14 electrons in a two-dimensional parabolic dot

N = 14 electrons have H = Σ½(pᵢ² + rᵢ²) + ΣV(rᵢⱼ) on ℝ², in oscillator units, with V = 4/r for each of 91 pair distances r. The ratio of the oscillator length to the effective Bohr radius is thus 4. E is the ground-state energy.

Bounds are rounded outwards (lower ones down, upper ones up), and the constants in the Onsager bound in the safe direction. Gaps come from the printed numbers.

Filling shells gives 2 × 1 + 4 × 2 + 6 × 3 + 2 × 4 = 36 for V = 0, of which 35 is internal. Keeping fractions x of the internal kinetic energy and y of the trap leaves 35√(xy).

Tangent: convexity in r² gives 1/r ≥ 3/(2 × 4) − r²/(2 × 4³). Over 91 pairs that uses 14 × 4/4³ = 0.87500 of the trap, so E ≥ 1 + 35√0.12500 + 546/4, at least 149.87.

Pairs: give them 0.9 of the kinetic energy and 0.99 of the trap, as 1.8p²/14 + 0.99r²/28 + 4/r each. Its levels are certified to be at least 1.6792 if even and 1.6883 if odd, and the Young diagram [2⁷] allows the most even pairs, (91 − 35)/2 = 28. So E ≥ 1 + 35√(0.1 × 0.01) + 28 × 1.6792 + 63 × 1.6883 ≥ 155.48. Giving them everything, as Hall and Post do, yields 155.55, which is better.

Onsager: centre a countercharge 14 on the centre of mass, ρ = 0, with surface density ∝ √(5.3² − ρ²). In the plane its potential is at least 10.5π(1 − ρ²/56.18)/5.3, and its self-energy is 58.8π/5.3. Spreading each electron on a sphere of radius 5.3/√42 costs at most √42/5.3. As field energy is positive, ΣV + 0.8862813 × ½Σρᵢ² ≥ 4 × (52.28084 − 17.11894) up to rounding, so E ≥ 1 + 35√0.1137187 + 140.64760, at least 153.45.

From above, average the C(8, 2) determinants of least quanta at internal frequency Ω. By relative quanta q, with 1/r in units of √(πΩ/2):
q | pairs | ⟨1/r⟩ | product
0 | 817/64 | 1 | 12.766
1 | 8907/224 | 1/2 | 19.882
2 | 4917/448 | 1/2 | 5.488
3 | 2337/112 | 3/8 | 7.825
4 | 1585/448 | 3/8 | 1.327
5 | 675/224 | 5/16 | 0.942
6 | 5/64 | 5/16 | 0.024
The sum is 48.254, so the energy is 1 + 17.5(Ω + 1/Ω) + 241.910√Ω, and Ω = 0.26 gives E ≤ 196.21.

Relative to the shift 196.21 − 36, the gaps are 29% for the tangent, 25% for pairs and 27% for Onsager, so 155.55 ≤ E ≤ 196.21.

For other N:
N | free | tangent point | tangent bound | radius | Onsager | Ω | upper
7 | 13 | 3.2 | 44.95 | 4.3 | 40.55 | 0.3 | 58.33
13 | 32 | 3.9 | 131.88 | 5.15 | 133.46 | 0.26 | 172.43
15 | 40 | 4.1 | 168.68 | 5.4 | 174.55 | 0.26 | 221.13
28 | 100 | 4.95 | 486.57 | 6.55 | 545.57 | 0.23 | 645.07